An off-centre donor in a flat parabolic wire

The confinement has ω_x = 0.5. In effective atomic units and without spin, H = ½p² + 0.125(x − 2)² − 1/r. Enclose E, the lowest level with even parity under y → −y, in the 2D continuum.

Bounds, including intermediate ones, are rounded outwards (lower ones down, upper ones up), and each ε up to which W ≥ 0 is proved is rounded down. Gaps and percentages come from the printed numbers.

Expanded, H = H₀ − 1/r with H₀ = ½p² + 0.125x² − ½x + 0.5. Its normal modes have Ω = 0.5 along x, and motion along y is free. So its spectrum in the sector starts at E₀ = 0.25.

Dropping the harmonic terms leaves the Coulomb level n = 1/2, so E ≥ −2. Giving 0.498p² to the attraction puts its level n = 1/2 at −2/0.996. Then H₀ − 0.498p² starts at 0.25·√0.004 ≥ 0.015. Together, E ≥ −1.994. From above, the trial function e^(−λr) with n, abs(m) = 1/2, 0 has ⟨H⟩ = 0.5λ² − 2λ + 0.5 + 0.09375/λ², and λ = 2 gives E ≤ −1.476.

To prove E ≥ ε, show that H − ε has no negative eigenvalue. For a share t of the kinetic energy, write H − ε = [t(p² + λ²)/2 − 1/r] + W. The bracket is diagonal in the Sturmians, which are Coulomb functions with the common exponent λ and ⟨1/r⟩ = 1. Its entries are tλn − 1, with n = radial nodes + |m| + ½, so only the first few are negative. If W ≥ 0, then W ≥ WP(PWP)⁻¹PW for any projector P (Aronszajn), and with P on a few Sturmians that leaves a finite matrix. For one function φ, with w = ⟨s, Wφ⟩ on each Sturmian s, the determinant changes sign, so that one negative eigenvalue is lifted, if ⟨φ, Wφ⟩ + Σw²/(tλn − 1) < 0. Sturmians left out of a table have w = 0.

Take t = 0.8, λ = 2 and ε = −1.508. Then H₀ − 0.4p² starts at 0.25·√0.2 ≥ 0.11180. That is at least ε + tλ²/2 = 0.092, so W ≥ 0. For the single Sturmian φ with n, abs(m) = 1/2, 0,
  Wφ = [0.2/r + 0.008 + 0.125x² − ½x]φ.
The table has each operator's element between s and φ at λ = 1. By scaling, w is their sum with the weights 0.008/2 = 0.004, 0.125/2³ = 0.015625 and −0.5/2² = −0.125, plus 0.2 for s = φ.
s (n, abs(m)) | overlap | x² | x | w | tλn − 1 | w²/(tλn − 1)
1/2, 0 | 1/2 | 3/8 | 0 | 0.20786 | −0.2 | −0.21603
3/2, 0 | −1/2 | −9/8 | 0 | −0.019578 | 1.4 | 2.74e-4
3/2, 1 | 0 | 0 | 3/4 | −0.093750 | 1.4 | 0.0062779
5/2, 0 | 0 | 9/8 | 0 | 0.017578 | 3 | 1.03e-4
5/2, 1 | 0 | 0 | −√3/4 | 0.054127 | 3 | 9.77e-4
5/2, 2 | 0 | 5√3/8 | 0 | 0.016915 | 3 | 9.54e-5
7/2, 0 | 0 | −3/8 | 0 | −0.0058594 | 4.6 | 7.46e-6
7/2, 2 | 0 | −√15/8 | 0 | −0.0075644 | 4.6 | 1.24e-5
The last column and ⟨φ, Wφ⟩ = 0.20786 add up to −4.2e-4 < 0. That lifts the bracket's only negative entry, so E ≥ −1.508.

A mixture φ = Σ c·s does better, at t = 0.8, λ = 2 and ε = −1.5. Then H₀ − 0.4p² starts at 0.25·√0.2 ≥ 0.11180. That covers ε + tλ²/2 = 0.1. With ⟨X⟩ for ⟨s, Xφ⟩ at λ = 2,
  w = ⟨s, Wφ⟩ = 0.4·n·c + 0.125⟨x²⟩ − 0.5⟨x⟩.
s (n, abs(m)) | c | ⟨1⟩ | ⟨x²⟩ | ⟨x⟩ | w | tλn − 1 | w²/(tλn − 1)
1/2, 0 | 15 | 3.7500 | 0.70313 | 0.18750 | 2.9941 | −0.2 | −44.823
3/2, 0 | 0 | −3.75000 | −2.10938 | −0.562500 | 0.017578 | 1.4 | 2.21e-4
3/2, 1 | 1 | 0.75000 | 0.70313 | 2.8125 | −0.71836 | 1.4 | 0.369
5/2, 0 | 0 | 0 | 2.10938 | 0.562500 | −0.017578 | 3 | 1.03e-4
5/2, 1 | 0 | −0.433013 | −1.21785 | −1.62380 | 0.65967 | 3 | 0.145
5/2, 2 | 0 | 0 | 2.02975 | 0.541266 | −0.016914 | 3 | 9.54e-5
7/2, 0 | 0 | 0 | −0.703125 | −0.187500 | 0.0058594 | 4.6 | 7.46e-6
7/2, 1 | 0 | 0 | 0.86115 | 0 | 0.10764 | 4.6 | 0.00252
7/2, 2 | 0 | 0 | −0.9077305 | −0.2420615 | 0.0075644 | 4.6 | 1.24e-5
7/2, 3 | 0 | 0 | 0.51881 | 0 | 0.064851 | 4.6 | 9.14e-4
9/2, 1 | 0 | 0 | −0.22235 | 0 | −0.027794 | 6.2 | 1.25e-4
9/2, 3 | 0 | 0 | −0.19609 | 0 | −0.024511 | 6.2 | 9.69e-5
Here Σ cw = 44.19 and the last column sums to −44.30. Their total is negative, so E ≥ −1.5.

Now P takes all Sturmians with n ≤ N. The upper bound is Rayleigh–Ritz's in the same shells, with its own λ, and both are checked in interval arithmetic.
N | functions | λ | t | lower | upper | gap/binding | seconds, given λ
1/2 | 1 | 2.1 | 0.73 | −1.5040 | −1.476 | 0.016 | 0.03
3/2 | 3 | 1.8 | 0.95 | −1.49570 | −1.49455 | 6.6e-4 | 0.02
5/2 | 6 | 2.2 | 0.67 | −1.495578 | −1.495515 | 3.6e-5 | 0.02
9/2 | 15 | 2.5 | 0.53 | −1.4955565 | −1.4955551 | 8.0e-7 | 0.03
The binding energy obeys 1.7455551 ≤ E₀ − E ≤ 1.7455565, and relative gaps use its lower end. The earlier lower bounds fall short of the best upper one by 29% (free atom), 29% (shared kinetic energy), 0.71% (one-function projection) and 0.25% (mixture).

Perturbation theory from −2 adds 67/128 at first order, and −6.065e-4 (|m| = 0), −21/1024 (|m| = 1) and −3.242e-4 (|m| = 2) at second order. Its total, −1.49800, is below the best lower bound by 0.14% of the binding energy.

At N = 5/2 and λ = 2.2, a small t leaves more Sturmians with tλn < 1, and a large t makes W ≥ 0 fail sooner:
t | 1/(tλ) | W ≥ 0 is proved up to ε = | lower
0.07 | 6.49 | 0.071 | none found
0.2 | 2.27 | −0.261 | −1.49599
0.4 | 1.14 | −0.775 | −1.495644
0.67 | 0.678 | −1.478 | −1.495578
0.83 | 0.548 | −1.906 | −1.906

The best Ritz function's moments (uncertified), with the first trial's in brackets, are ⟨1/r⟩ ≈ 3.98 (4.00), ⟨x²⟩ ≈ 0.198 (0.188), ⟨y²⟩ ≈ 0.191 (0.188) and ⟨x⟩ ≈ 0.0758 (0). The weights of abs(m) = 0, 1 and 2 are 0.9918, 0.0081 and 7.3e-7.

Other levels, bounded the same way:
sector | level | lower | upper | level − E ≥ | ≤
odd in y | 1 | 0.0382 | 0.0383 | 1.5337 | 1.5339

The sector's lowest level of H + gx is concave in g, and its slope is the mean ⟨x⟩. So the chords between lower bounds at ±g and E ≤ −1.4955551 enclose that mean.
g | lower at g | lower at −g | mean ≥ | ≤
0.1 | −1.4888394 | −1.5040757 | 0.067 | 0.086
0.01 | −1.4948072 | −1.4963238 | 0.0747 | 0.0769
0.002 | −1.4954053 | −1.4957085 | 0.0749 | 0.0767